Delsarte–Yudin and Cohn–Woo three-point bounds for 31 particles on the sphere S⁴ with the image-screened repulsion 1/r − 1/√(r² + 0.36)

N = 31 classical particles lie on the unit sphere in ℝ⁵, and r is the chord between two. The energy E sums 1/r − 1/√(r² + 0.36) over all 465 pairs, and E₀ is its minimum.

Bounds are rounded outwards (lower ones down, upper ones up). The percentages that pairs and triples leave or close come from the printed bounds, and shares of the slack are rounded so that they add up.

Write 1/r − 1/√(r² + 0.36) as f(t), with t = x·y = 1 − r²/2. The zonal polynomials of S⁴ are P₁ = t, P₂ = (5t² − 1)/4, P₃ = (7t³ − 3t)/4, P₄ = (21t⁴ − 14t² + 1)/8, P₅ = (33t⁵ − 30t³ + 5t)/8, P₆ = (429t⁶ − 495t⁴ + 135t² − 5)/64, … By the addition theorem, each structure factor S_k = 1 + (2/31) Σ_pairs P_k(t) is a sum of squares. For h = Σ c_k P_k,
E = 480.5 c₀ − 15.5 h(1) + Σ_pairs (f − h) + 15.5 Σ_(k≥1) c_k S_k,
so E₀ ≥ 480.5 c₀ − 15.5 h(1) if h ≤ f and c₁, c₂, … ≥ 0.

Where should h touch f? The uniform moments are ⟨t^j⟩ = 0, 1/5, 0, 3/35, 0, 1/21, … If S₁ to S_m vanished, a particle's 30 partners would have Σ t^j = 31⟨t^j⟩ − 1 = −1, 26/5, −1, 58/35, −1, 10/21, … up to j = m. Rule m, the Gauss or Radau quadrature for these sums, puts w partners at each root t of a polynomial. As f's derivatives are nonnegative, its Hermite interpolant there is an h ≤ f. Each has c_k ≥ 0, and proves E₀ ≥ 15.5 Σ w f. The last column is the rule's own 1 + Σ w P_(m+1)(t), which no real configuration can make negative. All entries are calculated from the unrounded t and w.
m | polynomial | t (w) | f(t) | lower bound | S_(m+1)
1 | 30t + 1 | −1/30 (30) | 0.05367 | 24.95 | −6.5
2 | (t + 1)(145t − 21) | −1 (4.67), 0.145 (25.33) | 0.02109, 0.06965 | 28.87 | −6.3
3 | 125t² + 20t − 21 | −0.498 (13.32), 0.338 (16.68) | 0.03188, 0.09840 | 32.016 | −1.6
4 | (t + 1)(147t² − 2t − 21) | −1 (1.07), −0.371 (14.64), 0.385 (14.29) | 0.02109, 0.03611, 0.1086 | 32.599 | −0.20
5 | 77t³ + 70t² − 13t − 10 | −0.942 (1.41), −0.355 (14.49), 0.388 (14.1) | 0.02200, 0.03672, 0.1094 | 32.627 | 3.9
At m = 6, the rule has a root outside (−1, 1). Rule 5 has S₇ = 0.93, S₈ = −0.33, S₉ = 0.74, S₁₀ = 1.4, S₁₁ = 1.1. Imposing S_k ≥ 0 up to k = 20 gives 32.629.

For an explicit h of degree 5, round the nodes to −0.9, −0.9, −0.4, −0.4, 0.4, 0.4 (doubled where h is tangent). Calculated unrounded and shown to 5 decimals, f's divided differences are
order 0: 0.0227, 0.0227, 0.03507, 0.03507, 0.11223, 0.11223
order 1: 0.01714, 0.02474, 0.03541, 0.09645, 0.24749
order 2: 0.01521, 0.02134, 0.0763, 0.18881
order 3: 0.01227, 0.04227, 0.14064
order 4: 0.02308, 0.07567
order 5: 0.04045
h = 0.0227 + 0.01714(t + 0.9) + 0.01521(t + 0.9)² + 0.01227(t + 0.9)²(t + 0.4) + 0.02308(t + 0.9)²(t + 0.4)² + 0.04045(t + 0.9)²(t + 0.4)²(t − 0.4)
= 0.05531 + 0.07498t + 0.09669t² + 0.12769t³ + 0.11207t⁴ + 0.04045t⁵
= 0.08425 + 0.13934 P₁ + 0.13712 P₂ + 0.09398 P₃ + 0.04269 P₄ + 0.00981 P₅.
Here f − h = (t + 0.9)²(t + 0.4)²(t − 0.4)² f⁽⁶⁾(ξ)/720 ≥ 0, h(1) = 0.5072 and E₀ ≥ 32.62.

Could real particles follow rule 5? Call its shells A, B, C. The polynomials ℓ_a = Σ ℓ_ak P_k that are 1 on shell a and 0 on the others are 0.0796 − 0.0421 P₁ + 1.0252 P₂, 0.3797 − 1.2699 P₁ − 1.8343 P₂, 0.5407 + 1.312 P₁ + 0.8091 P₂. Sums of their products would be uniform averages, so a pair in shell c, at t, would carry 31 Σ ℓ_ak ℓ_bk P_k(t)/n_k − ℓ_a(1)δ_bc − ℓ_b(1)δ_ac triangles with the other sides a and b, where n_k = 1, 5, 14 counts harmonics. The table uses the unrounded t and ℓ, and takes each triangle on one of its sides.
ab on c | Gram determinant | count
AA on A | −3.333 | 0.06
AB on A | −1.531 | −0.228
AC on A | −0.236 | 0.573
BB on A | −0.377 | 1.451
BC on A | 0.096 | 13.271
CC on A | −0.472 | 0.256
BB on B | 0.532 | 5.678
BC on B | 0.695 | 7.675
CC on B | 0.466 | 5.139
CC on C | 0.665 | 7.793
The count is negative for AB on A. The count is positive, although a negative determinant forbids the triangle, for AA on A, AC on A, BB on A and CC on A.

For three distinct particles x, y, z let u = x·y, v = x·z, p = y·z − uv and q = (1 − u²)(1 − v²). The zonal polynomials of the azimuths about x become Q₀ = 1, Q₁ = p, Q₂ = (4p² − q)/3, Q₃ = 2p³ − pq, Q₄ = (16p⁴ − 12p²q + q²)/5, Q₅ = (16p⁵ − 16p³q + 3pq²)/3, … Averaged over triples, M_k[i, j] = 29⟨u^i v^j Q_k⟩ + ⟨u^(i+j) (1 − u²)^k⟩ is positive semidefinite, by the same addition theorem, and the Gram determinant requires q ≥ p². A semidefinite program adds this up to total degree D, and interval arithmetic verifies its bound.
D | moments | nearest shells t (w) with w > 0.06, uncertified | lower bound | seconds
10 | 66 | −1 (0.8), −0.95 (0.3), −0.4 (11.9), −0.18 (3.2), 0.39 (13.8) | 32.644 | 0.6
12 | 101 | …, −0.44 (6.8), −0.31 (7.6), 0.06 (0.8), 0.39 (13.3), 0.49 (0.4) | 32.656 | 1.6
14 | 146 | …, −0.51 (1.7), −0.37 (11.9), −0.1 (1.2), 0.28 (1.8), 0.4 (12.2) | 32.6622 | 9.9
16 | 203 | …, −0.41 (11.2), −0.25 (2.3), 0.003 (1.6), 0.34 (3.9), 0.41 (9.7) | 32.6817 | 67

The best of 1000 numerical descents has, numerically, 6 kinds of site (8 + 8 + 6 + 4 + 4 + 1), with t from −0.998 to 0.498. Its verified energy gives 32.6817 ≤ E₀ ≤ 32.7605. Random positions average 47.23, so the correlation energy (the amount that the upper bound saves) is 14.47. Pairs alone leave 0.91% of the correlation energy. Triples close 11.4% of that at D = 10, 20.5% at D = 12, 25.2% at D = 14 and 40.1% at D = 16, leaving 0.54%.

At D = 14 the gain over pairs (uncertified) falls to 91% without M₀, 37% without M₁, 60% without M₂, 68% without M₃ and 95% without M₄. It stays above 95% without any one of q ≥ p² and M₅. These tests don't cover the other constraints. At D = 16, S₁ to S₉ are 0, 0, 0, 0.0032, 0.095, 4.0, 0.16, 0.81, 0.027 in the relaxed optimum (where 0 means under 10⁻⁴) and 1.6×10⁻⁷, 0.00020, 0.012, 0.056, 0.14, 3.7, 0.31, 0.81, 0.13 in the trial. On the trial, the certificate's slack comes from penalized triangles (27%), M₃ (21%), M₂ (21%), M₇ (15%), M₀ (6%) and smaller terms (10%). No pair's slack can exceed the gap, so interval bounds on it show that a ground state has every r ≥ 0.39.